Gd³⁸⁺ with a weaker or stronger exclusion principle

Gd³⁸⁺ (iron-like gadolinium) has 26 electrons and a fixed nucleus, with H = Σᵢ(−½∇ᵢ² − 64/rᵢ) + W (continuum, nonrelativistic, atomic units), where W sums 1/rᵢⱼ over 325 pairs. Suppose that the electrons were fermions with g spin states: g = 2 is the real case, and g = 26 has the same lowest energy as bosons. Bound the lowest energy E(g) for g = 1, 2, 3, 8, 12 and 26.

Bounds on energies and on their ratios are rounded outwards (lower ones down, upper ones up). Gaps and percentages come from the printed numbers.

Without W, shell n holds gn² particles at −2048/n²:

g | shell populations | Σ 1/(2n²) | E(g) ≥
1 | 1, 4, 9, 12 | 15/8 | −7680
2 | 2, 8, 16 | 26/9 | −11833
3 | 3, 12, 11 | 65/18 | −14792
8 | 8, 18 | 25/4 | −25600
12 | 12, 14 | 31/4 | −31744
26 | 26 | 13 | −53248

Smearing the 26 electrons to Gaussians of width s lowers their repulsion, and their difference from a screening charge (charges q shaped like exp(−r²/a²)) has a positive Coulomb energy. Dropping that square gives Onsager's inequality W ≥ Σᵢu(rᵢ) − D, with u(r) = maxₛ[Σq erf(r/√(a² + s²))/r − 1/(√(2π)s)] and D = ΣΣqq′/√(π(a² + a′²)). That leaves independent electrons, whose lowest levels we add up. This holds for every g, with g(2l + 1) places in each level of −½∇² − 64/r + u.

For g = 1, (q, a) = (2.3, 0.042), (8, 0.13), (15.5, 0.35) gives D ≤ 1161.34 and, per electron, the lower bounds 1s −1898.10, 2s −391.27, 2p³ −385.04, 3s −140.78, 3p³ −137.31, 3d⁵ −130.49, 4s −67.76, 4p³ −65.97, 4d⁵ −62.55, 4f³ −58.01, so E(1) ≥ −5402.10 − 1161.34 ≥ −6564. Hartree–Fock for 1s 2s 2p³ 3s 3p³ 3d⁵ 4s 4p³ 4d⁵ 4f³ gives E(1) ≤ −6489.

For g = 2, (q, a) = (1.9, 0.024), (6.8, 0.073), (17.1, 0.2) gives D ≤ 1883.97 (the unrounded sum of self-energies near 60.0, 253, 583 and cross terms near 190, 182, 616) and, per electron, the lower bounds 1s² −1817.30, 2s² −347.11, 2p⁶ −335.24, 3s² −122.40, 3p⁶ −117.11, 3d⁸ −107.29, so E(2) ≥ −8146.04 − 1883.97 ≥ −10031. Hartree–Fock for [Ar] 3d⁸ gives E(2) ≤ −9868.

For g = 3, (q, a) = (2.6, 0.021), (9.8, 0.069), (13.4, 0.21) gives D ≤ 2280.08 and, per electron, the lower bounds 1s³ −1763.60, 2s³ −329.77, 2p⁹ −313.54, 3s³ −118.82, 3p⁸ −112.87, so E(3) ≥ −10361.39 − 2280.08 ≥ −12642. Hartree–Fock for 1s³ 2s³ 2p⁹ 3s³ 3p⁸ gives E(3) ≤ −12414.

For g = 8, (q, a) = (2.1, 0.012), (4.9, 0.024), (9.6, 0.071), (9.3, 0.12) gives D ≤ 4133.39 and, per electron, the lower bounds 1s⁸ −1594.36, 2s⁸ −278.69, 2p¹⁰ −253.93, so E(8) ≥ −17523.70 − 4133.39 ≥ −21658. Hartree–Fock for 1s⁸ 2s⁸ 2p¹⁰ gives E(8) ≤ −21164.

For g = 12, (q, a) = (2.7, 0.011), (7.7, 0.023), (6.5, 0.072), (9, 0.12) gives D ≤ 5074.62 and, per electron, the lower bounds 1s¹² −1514.33, 2s¹² −270.26, 2p² −244.14, so E(12) ≥ −21903.36 − 5074.62 ≥ −26978. Hartree–Fock for 1s¹² 2s¹² 2p² gives E(12) ≤ −26312.

For g = 26, (q, a) = (3.3, 0.0098), (13.6, 0.02), (9, 0.039) gives D ≤ 11219.67 (the unrounded sum of self-energies near 443, 3689, 829 and cross terms near 2274, 833, 3151) and, per electron, the lower bounds 1s²⁶ −1205.48, so E(26) ≥ −31342.48 − 11219.67 ≥ −42563. Hartree–Fock for 1s²⁶ gives E(26) ≤ −41153. By hand, 26 copies of exp(−ζr) with ζ = 64 − 5 × 25/16 = 56.1875 give −26ζ²/2 ≤ −41041.

Each gap, split by evaluating the steps in the determinant, against its exchange and self-interaction energy X (uncertified):

g | gap | gap/upper bound's size | smearing loss | dropped square | the rest | X | gap/X
1 | 75 | 1.2% | 28 | 46 | 1 | 138 | 0.54
2 | 163 | 1.7% | 72 | 88 | 3 | 177 | 0.92
3 | 228 | 1.8% | 104 | 122 | 2 | 193 | 1.2
8 | 494 | 2.3% | 223 | 266 | 5 | 270 | 1.8
12 | 666 | 2.5% | 294 | 367 | 5 | 297 | 2.2
26 | 1410 | 3.4% | 587 | 810 | 13 | 447 | 3.2

Thomas–Fermi theory would make E proportional to g^(2/3), which ratios of the bounds can test.

g | (g/2)^(2/3) | E(g)/E(2), certified | that scaling is
1 | 0.630 | 0.646 to 0.666 | too small
3 | 1.310 | 1.237 to 1.282 | too large
8 | 2.520 | 2.109 to 2.195 | too large
12 | 3.302 | 2.623 to 2.734 | too large
26 | 5.529 | 4.102 to 4.314 | too large

So the exclusion principle costs Gd³⁸⁺ between 31122 and 32695 hartree.